Completing the square for Li₂H₆¹¹⁺ as a staggered trigonal dumbbell

Nucleus 1 (charge 3) is at (0,0,0.2); nucleus 2 (charge 3) is at (0,0,−0.2); nuclei 3–5 (charge 1) are at height z = 0.4, 0.3 from the z axis, at azimuths 0°, 120° and 240°; nuclei 6–8 (charge 1) are at height z = −0.4, 0.3 from the z axis, at azimuths 60°, 180° and 300°. They are held fixed. An electron in ℝ³, at distances r₁, …, r₈ from them, has H = −½Δ − 3/r₁ − 3/r₂ − 1/r₃ − … − 1/r₈ in atomic units. We bound its ground energy E from below by an inequality that holds point by point.

Bounds are rounded outwards (lower ones down, upper ones up). Gaps, and the percentages of them closed, come from the printed numbers.

For any real vector field F, ‖∇ψ + Fψ‖² ≥ 0 shows that E is at least the infimum of W = V + ½div F − ½|F|², V being H's potential. With unit vectors uᵢ pointing away from the nuclei, div uᵢ = 2/rᵢ. So F = 3u₁ + 3u₂ + u₃ + u₄ + u₅ + u₆ + u₇ + u₈ cancels V exactly, but reaches |F| = 12 far away and proves only E ≥ −72.

The point group D₃d makes the sites within {1,2} and {3–8} equivalent. The distances are
site | to 1 | to 2 | to 3 | to 4 | to 5 | to 6 | to 7 | to 8
1 | 0 | 0.4 | 0.361 | 0.361 | 0.361 | 0.671 | 0.671 | 0.671
3 | 0.361 | 0.671 | 0 | 0.520 | 0.520 | 0.854 | 1 | 0.854

Keep those cusps but let F = Σ fᵢuᵢ weaken with tᵢ = rᵢ/(rᵢ + 0.5). Then V + ½div F = Σ [(fᵢ − Zᵢ)/rᵢ + ½uᵢ·∇fᵢ], Zᵢ being the charges. Tuning the coefficients, and then searching among round ones nearby, gives
f₁ = 3 − 3.5t₁ − 0.5t₁² + 6.5t₁t₂ + 2t₁(t₃+t₄+t₅) + t₁(t₆+t₇+t₈),
f₃ = 1 − 2t₃ − 3.5t₃² + t₃t₁ − 0.5t₃(t₄+t₅) − t₃(t₆+t₈) + 2.5t₃t₇,
and the others by symmetry. Far away every t is 1, so Σ fᵢ = 2×14.5 + 6×(−4) = 5 and W = −12.5. At some nearer points, in floating point, with W from the two rounded columns before it:
point | all tᵢ | all fᵢ | V + ½div F | ½F² | W
centroid | 0.29 0.29 0.50 0.50 0.50 0.50 0.50 0.50 | 3.78 3.78 −0.86 −0.86 −0.86 −0.86 −0.86 −0.86 | −21.961 | 0.000 | −21.961
midway 1–3 | 0.27 0.51 0.27 0.45 0.45 0.60 0.62 0.60 | 4.02 4.42 0.27 −0.53 −0.53 −1.27 −1.82 −1.27 | −16.714 | 6.996 | −23.710
midway 3–4 | 0.33 0.55 0.34 0.34 0.47 0.62 0.64 0.64 | 4.38 4.85 −0.002 −0.002 −0.61 −1.33 −1.74 −1.74 | −14.863 | 9.726 | −24.589
midway 1–6 | 0.40 0.27 0.53 0.53 0.57 0.40 0.50 0.50 | 4.08 3.90 −0.94 −0.94 −1.37 −0.31 −0.85 −0.85 | −19.036 | 5.351 | −24.387
midway 3–6 | 0.40 0.40 0.46 0.53 0.57 0.46 0.57 0.53 | 4.41 4.41 −0.53 −0.95 −1.33 −0.53 −1.33 −0.95 | −16.477 | 8.259 | −24.736
At a nucleus W stays finite, but can depend on the direction of approach: −24.53 ± 0.59 at 1 and −22.16 ± 2.43 at 3. The lowest value that a search finds is −25.16, at the distances 0.19, 0.44, 0.33, 0.53, 0.33, 0.73, 0.73, 0.61 from the nuclei. Points prove nothing between them, so interval arithmetic covers space, up to symmetry, with about 50000 boxes, and proves W ≥ −25.17 in all of them and beyond. Hence E ≥ −25.17.

W is concave in the coefficients, so tuning them is a convex problem. The proved floors below come from unrounded coefficients, tuned with a penalty on their size and a margin far away to spare boxes; the last column is the optimum without those, on sample points and uncertified. If ten million boxes give no proof, the penalty is raised, and the table counts only the last try. Gaps are measured from the top of −24.1669 ≤ E ≤ −24.1581, which 17 Sturmian shells give in 1.8 s.
terms in fᵢ | coefficients | E ≥ | gap/(−E) | boxes | time | optimum
tᵢ | 2 | −31.6 | 31% | 2000 | 0.1 s | −31.5
up to tᵢ² | 4 | −26 | 7.6% | 200000 | 1.2 s | −25.9
up to tᵢ⁴ | 8 | −25.6 | 6.0% | 30000 | 0.5 s | −25.5
up to tᵢ², tᵢtⱼ | 12 | −24.55 | 1.6% | 900000 | 7.2 s | −24.51
up to tᵢ³, tᵢtⱼ | 14 | −24.35 | 0.79% | 9000000 | 60 s | −24.35
up to tᵢ⁴, tᵢtⱼ, tᵢ²tⱼ, tᵢtⱼ² | 32 | −24.35 | 0.79% | 1000000 | 11 s | −24.18
Row 6's own tuning proved only −24.45, so it shows the floor of an earlier field in its family.

From the optimum −25.9, two more powers of tᵢ close 23% of the gap, and the products tᵢtⱼ instead close 80%. Leaving out one product and its symmetric partners lowers the optimum −24.51 to −24.76 for t₁t₆ (0.671 apart), −24.68 for t₁t₂ (0.4 apart) and −24.68 for t₁t₃ (0.361 apart), but widens the fourth row's optimal gap by under a fifth for t₃t₄ (0.520 apart), t₃t₆ (0.854 apart) or t₃t₇ (1 apart).